Random isotopes in a harmonic diamond lattice: the zero-point energy

Atoms of mass 1 on the infinite diamond lattice have one displacement x each. A site has 4 neighbours. A bond costs ½K(x_i − x_j)², with K = 1. Independently, with probability 1/2, each atom has its mass multiplied by 3.
Bound the quantum ground-state energy per atom, e, with ħ = 1.

Bounds and ranges, including those in percent, are rounded outwards (lower ends down, upper ends up). Gaps and other percentages come from the printed bounds.

Let ξ = 1 or 1/3 be the factor on an atom's inverse mass, so that ξ_k = ⟨ξᵏ⟩ = 2/3, 5/9, 14/27, 41/81, 122/243. With D the force-constant matrix in mass-weighted coordinates, e = ½ tr √D per atom. This is 0.96175 to 0.96181 if every ξ = 1, and 0.55526 to 0.55530 if every ξ = 1/3. It is jointly concave in the ξ's and, as a trace norm, jointly convex in their square roots. By Jensen's inequality, the uniform crystal with ξ = 2/3 gives e ≤ 0.7854, and that with ξ = 0.622 ≤ ⟨√ξ⟩² gives e ≥ 0.7585. The latter is also the energy of two pure domains, up to rounding.

At most μ₀ = 1 mode per atom can have ω > 0. The moments μ_k = tr Dᵏ per atom are sums over closed walks on the atoms. Staying has the weight 4/m, and stepping along a bond −K/m. Using one atom j times brings a factor ξ_j:
μ₁ = 4ξ₁ = 8/3
μ₂ = 16ξ₂ + 4ξ₁² = 32/3
μ₃ = 64ξ₃ + 48ξ₁ξ₂ = 1376/27
μ₄ = 256ξ₄ + 256ξ₁ξ₃ + 132ξ₂² + 24ξ₁²ξ₂ = 7148/27
μ₅ = 1024ξ₅ + 1280ξ₁ξ₄ + 1360ξ₂ξ₃ + 240ξ₁²ξ₃ + 240ξ₁ξ₂² = 350528/243

Now 2e sums ω over the modes, and μ_k sums ω²ᵏ. By Hölder's inequality, e ≤ ½√(μ₀μ₁) ≤ 0.8165 and e ≥ ½√(μ₁³/μ₂) ≥ 0.6666. Polynomials that are nonnegative for ω ≥ 0 and have no odd power beyond ω, summed over the modes, do better:
(ω − 1)²(ω − 2.5)²(ω² + 7ω + 14.75) = ω⁶ − 17ω⁴ + 138.1875ω² − 214.375ω + 92.1875 ≥ 0, so 428.75e ≤ 92.1875μ₀ + 138.1875μ₁ − 17μ₂ + μ₃, or e ≤ 0.7705.
ω(ω − 1.5)²(ω − 2.5)²(316ω³ + 2528ω² + 7201ω + 7680) = 316ω⁸ − 5597ω⁶ + 36387.25ω⁴ − 129135.9375ω² + 108000ω ≥ 0, so 216000e ≥ 129135.9375μ₁ − 36387.25μ₂ + 5597μ₃ − 316μ₄, or e ≥ 0.7306.

Such polynomials with n double roots need the moments up to μ_2n, and the best roots are Gauss nodes. The moments are exact, from an expansion in the fluctuations of ξ with the listed number of terms.
n | μ_2n/μ_(2n−1) | terms | e ≥ | e ≤ | gap/upper bound | seconds from n − 1 to n
2 | 5.19 | 112 | 0.734 | 0.767 | 4.3% | 0.001
3 | 5.63 | 730 | 0.7513 | 0.7620 | 1.4% | 0.003
4 | 5.87 | 4366 | 0.7561 | 0.7607 | 0.60% | 0.006
5 | 6.05 | 25504 | 0.75793 | 0.76019 | 0.30% | 0.03
6 | 6.17 | 146724 | 0.75872 | 0.75999 | 0.17% | 0.2
7 | 6.27 | 833780 | 0.75912 | 0.75989 | 0.10% | 2
In all, 0.75912 ≤ e ≤ 0.75989.

The random mixture lies 0.07% to 0.19% above two pure domains, so zero-point motion strictly favours demixing. At other probabilities, with n = 6 or the domains for the lower bound:
probability | μ₁ | μ₂ | e ≥ | e ≤ | excess over domains
0.1 | 56/15 | 4064/225 | 0.92110 (domains) | 0.92175 | at most 0.071%
0.25 | 10/3 | 137/9 | 0.86026 | 0.86129 | 0.009% to 0.136%
0.75 | 2 | 19/3 | 0.65688 (domains) | 0.65806 | at most 0.18%
0.9 | 1.6 | 3.84 | 0.59590 (domains) | 0.59660 | at most 0.12%